Quantum Max Cut on a pair of 8-rings joined by one bond, with weights

On 16 qubits, hᵢⱼ = (1 − SWAPᵢⱼ)/2 projects on a singlet. Bound the top eigenvalue λ of Σ w hᵢⱼ over the 17 edges:
w = 3 on 1–9
w = 2 on 1–2, 1–8, 2–3, 7–8, 9–10, 9–16, 10–11, 15–16
w = 1 on 3–4, 4–5, 5–6, 6–7, 11–12, 12–13, 13–14, 14–15

Bounds are rounded outwards (lower ones down, upper ones up). Percentages come from the printed bounds, and the share of λ that the matching achieves is rounded down.

Any state's score bounds λ from below. A maximum cut, {1,3,5,7,10,12,14,16} | {2,4,6,8,9,11,13,15}, takes every edge, and scores 27/2 as a product state. Singlets on the matching 1–9, 2–3, 4–5, 7–8, 10–11, 13–14, 15–16 leave 1/4 on the other edges, and score 13 + 14/4 = 16.5.

From above, a star of d edges has Σh ≤ (d+1)/2, so the positive parts of 2⟨h⟩ − 1 form a fractional matching. Its dual, yᵢ + yⱼ ≥ w with y = 2 on {9,11,15} and 1 on {1,2,3,5,7,8,13} (0 elsewhere), gives λ ≤ (27 + 13)/2 = 20.

Squares of Hermitian operators are nonnegative, and expand by h² = h and {hᵢⱼ, hᵢₖ} = (hᵢⱼ + hᵢₖ − hⱼₖ)/2. Images are under the 8 symmetries generated by (10 16)(11 15)(12 14), (2 8)(3 7)(4 6) and (1 9)(2 10)(3 11)(4 12)(5 13)(6 14)(7 15)(8 16).
  (2 − (h₁,₂ + h₁,₈ + h₁,₉))² = 4 − 2(h₁,₂ + h₁,₈ + h₁,₉) − 0.5(h₂,₈ + h₂,₉ + h₈,₉), weight 27, 2 images
  (4 − 2h₁,₂ − 3h₂,₃)² = 16 − 9h₁,₂ − 12h₂,₃ − 3h₁,₃, weight 2, 4 images
  (4 − 3h₂,₃ − 2h₃,₄)² = 16 − 12h₂,₃ − 9h₃,₄ − 3h₂,₄, weight 4, 4 images
  (3 − 2(h₄,₅ + h₅,₆))² = 9 − 6(h₄,₅ + h₅,₆) − 2h₄,₆, weight 6, 2 images
The weighted sum is ≥ 0, with constant 2×27×4 + 4×2×16 + 4×4×16 + 2×6×9 = 708. Dropping non-edges, each coefficient of −h should reach 36w:
  1–2, 1–8, 9–10, 9–16: 27×2 + 2×9 = 72
  1–9: 2×27×2 = 108
  2–3, 7–8, 10–11, 15–16: 2×12 + 4×12 = 72
  3–4, 6–7, 11–12, 14–15: 4×9 = 36
  4–5, 5–6, 12–13, 13–14: 6×6 = 36
So λ ≤ 708/36 < 19.6667.

Diagonalization certifies 18.4319 ≤ λ ≤ 18.4320. Measured from the lower end, the stars are 8.5% off and these squares 6.7%. At level k of a hierarchy, a semidefinite program finds the best sum of squares of degree-k polynomials in Paulis or swaps:
  Pauli level 1 (31 moments): λ ≤ 27.0001, 46% off
  swap level 1 (940 moments, 0.5 s): λ ≤ 18.7584, 1.8% off
  Pauli level 2 (940 moments, 1 s): λ ≤ 18.5064, 0.40% off
  swap level 1 plus products of two edges (2208 moments, 4 s): λ ≤ 18.4423, 0.056% off

Uncertified ⟨h⟩ at swap level 1 (in brackets, the top eigenstate), for one edge of each symmetry class: 0.59 (0.56) on 1–2, 0.70 (0.70) on 1–9, 0.82 (0.83) on 2–3, 0.61 (0.58) on 3–4, 0.73 (0.73) on 4–5. The relaxation puts 31.502 on the 105 pairs within {1…12,14,15,16}, where a total spin ≥ 1/2 allows (15 − 1)(15 + 3)/8 = 31.5. That constraint with its symmetry images gains almost nothing.

Total spin 8 scores 0. For each lower total spin S, the top eigenvalue, and its bound from swap level 1 with ⟨hS²⟩ = S(S+1)⟨h⟩ imposed:
  S = 7, irrep [15,1], dimension 16 − 1 = 15: 5.597; bound 5.598
  S = 6, irrep [14,2], dimension 120 − 16 = 104: 8.665; bound 8.970
  S = 5, irrep [13,3], dimension 560 − 120 = 440: 11.259; bound 11.890
  S = 4, irrep [12,4], dimension 1820 − 560 = 1260: 13.619; bound 14.464
  S = 3, irrep [11,5], dimension 4368 − 1820 = 2548: 15.517; bound 16.470
  S = 2, irrep [10,6], dimension 8008 − 4368 = 3640: 17.026; bound 17.858
  S = 1, irrep [9,7], dimension 11440 − 8008 = 3432: 18.169; bound 18.656
  S = 0, irrep [8,8], dimension 12870 − 11440 = 1430: 18.432; bound 18.758
Only S = 0 and 1 have bounds reaching λ.

By the printed squares alone, the matching achieves 16.5/19.6667 ≥ 83.8% of λ.